Relaxation rate of a kinetically constrained spin chain

In equilibrium the sites of an infinite chain independently hold 0 or 1, with probabilities 1/2 and 1/2. Site i is redrawn at rate 1 in the surroundings 1·1, at rate 2 in the surroundings 1·0 and at rate 3 in the surroundings 0·1 (the dot is site i), and is frozen otherwise. Bound the generator's gap Δ.

All bounds are rounded outwards (lower ones down, upper ones up). The percentage width comes from the printed bounds.

Minus the generator is H = Σhᵢ, where hᵢ = g(1 − average over site i), and the rate g depends on the context, which is written with a dot for that site. A site with 1 on its right is always mobile, so that string can spread to free any site, and only constants are invariant.

On 2 free sites (in parentheses) between fixed ones, the nonzero blocks of H are
0(00,01,10,11)1: [[3,−3,0,0], [−3,6,0,−3], [0,0,1,−1], [0,−3,−1,4]]/2, characteristic polynomial x(2x³ − 14x² + 24x − 9), eigenvalues 0, 0.522, 1.87, 4.61
0(01,10,11)0: [[3,0,−3], [0,2,−2], [−3,−2,5]]/2, characteristic polynomial x(2x² − 10x + 9), eigenvalues 0, (5 − √7)/2, (5 + √7)/2
1(00,01,10,11)0: [[2,0,−2,0], [0,1,0,−1], [−2,0,4,−2], [0,−1,−2,3]]/2, characteristic polynomial x(2x³ − 10x² + 13x − 4), eigenvalues 0, 0.449, 1.43, 3.12
1(00,01,10,11)1: [[5,−3,−2,0], [−3,4,0,−1], [−2,0,3,−1], [0,−1,−1,2]]/2, characteristic polynomial x(2x³ − 14x² + 28x − 17), eigenvalues 0, 1.24, 1.68, 4.08

On 3 free sites, the slowest blocks of H are
0(000,001,010,011,100,101,110,111)1: [[3,−3,0,0,0,0,0,0], [−3,6,0,−3,0,0,0,0], [0,0,4,−1,0,0,−3,0], [0,−3,−1,7,0,0,0,−3], [0,0,0,0,5,−3,−2,0], [0,0,0,0,−3,4,0,−1], [0,0,−3,0,−2,0,6,−1], [0,0,0,−3,0,−1,−1,5]]/2, characteristic polynomial x(8x⁷ − 160x⁶ + 1284x⁵ − 5292x⁴ + 11888x³ − 14208x² + 8100x − 1593), eigenvalues 0, 0.391, 1.10, 1.60, 3.29, …
1(000,001,010,011,100,101,110,111)0: [[2,0,0,0,−2,0,0,0], [0,5,0,−3,0,−2,0,0], [0,0,3,−2,0,0,−1,0], [0,−3,−2,6,0,0,0,−1], [−2,0,0,0,4,0,−2,0], [0,−2,0,0,0,3,0,−1], [0,0,−1,0,−2,0,5,−2], [0,0,0,−1,0,−1,−2,4]]/2, characteristic polynomial x(8x⁷ − 128x⁶ + 820x⁵ − 2704x⁴ + 4900x³ − 4788x² + 2255x − 360), eigenvalues 0, 0.305, 1.08, 1.35, 2.39, …

Upper bounds. A test function Σₓe^(ikx)uₓ gives Δ ≤ f/S, its Dirichlet form over its variance, per site. Below, [w] is 1 where the string w occurs and 0 elsewhere. For u = [000000] at k = 0, f sums probability × rate × |change|² over one direction of each move that contributes: 00000(1→0)1 1/128 × 3/2 × 1; 1(1→0)00000 1/128 × 1 × 1. S is the Fourier sum of the covariances at all distances. The best few distinct bounds from each length of string, with k the best multiple of π/2 or π/3 for each u:
u | mean | covariance at distance 0, 1, … | k | S | f | Δ ≤
[0] | 1/2 | 1/4 | 0 | 1/4 | 3/8 | 3/2
[00] | 1/4 | 3/16, 1/16 | 0 | 5/16 | 5/16 | 1
[11] | 1/4 | 3/16, 1/16 | 0 | 5/16 | 9/16 | 9/5
[000] | 1/8 | 7/64, 3/64, 1/64 | 0 | 15/64 | 5/32 | 2/3
[101] | 1/8 | 7/64, −1/64, 1/64 | π | 11/64 | 7/32 | 14/11
[0000] | 1/16 | 15/256, 7/256, 3/256, 1/256 | 0 | 37/256 | 5/64 | 20/37
[00000] | 1/32 | 31/1024, 15/1024, 7/1024, 3/1024, … | 0 | 83/1024 | 5/128 | 40/83
[000000] | 1/64 | 63/4096, 31/4096, 15/4096, 7/4096, … | 0 | 177/4096 | 5/256 | 80/177
Optimizing u on 2, 3, 7, 9 sites (2, 4, 64, 256 parameters, 0.5 s) gives Δ ≤ 0.691, 0.447, 0.266, 0.236 at k = 0.

Lower bounds. Let εₘ be the least nonzero level of m consecutive terms with the worst fixed boundary. Terms more than 1 apart commute, so their products are ≥ 0, and ‖h‖ ≤ 3. Squaring the block and adding its translates, as Knabe did, then gives Δ ≥ (mεₘ − 3)/(m − 1), which no length below makes positive. More flexibly, a semidefinite program makes Σᵢⱼhᵢhⱼ/(m − |i − j|) − γΣhᵢ/m + Y⊗1 − 1⊗Y ≥ 0 on the block, where Y acts on the excited states of m − 1 terms, within each class of strings that they connect. Over all translates Y cancels and only distant products are missing, so H² ≥ γH and Δ ≥ γ.
m | largest matrix | εₘ ≥ | that boundary | unknowns in Y | γ | seconds
2 | 4 | 0.4486 | 1…0 | 3 | fails (≈ −0.72) | 0.02
3 | 8 | 0.3048 | 1…0 | 21 | fails (≈ −0.062) | 0.02
4 | 16 | 0.2239 | 1…0 | 105 | 0.0571 | 0.04
5 | 32 | 0.1787 | 1…0 | 465 | 0.0686 | 0.1
6 | 64 | 0.1514 | 1…0 | 1953 | 0.0694 | 2
7 | 128 | 0.1335 | 1…0 | 8001 | 0.0696 | 85
8 | 256 | 0.1211 | 1…0 | – | not run | 0.2

What mattered at m = 6. Each version of that inequality is limited by a worst block state (uncertified), whose products at distance 0, 1, … add up to about the best γ, in units of its energy. With Y = 0 it has 4, 15, 24, 26, 22, 9% of its energy on successive terms, whereas Y forces equal shares.
version | % of its energy in the leading contexts | products by distance | γ
Y = 0 | 0·1: 82, 1·1: 13, 1·0: 5 | 2.691, −3.136, 0.190, 0.031, 0.004, 0.0003 | none
no products beyond distance 1 | 0·1: 56, 1·1: 23, 1·0: 21 | 2.325, −2.549 | none
full | 1·0: 85, 1·1: 10, 0·1: 5 | 1.9539, −2.0120, 0.1086, 0.0165, 0.0021, 0.0003 | 0.0694

So 0.0696 ≤ Δ ≤ 0.236, a width of 71% of the upper bound.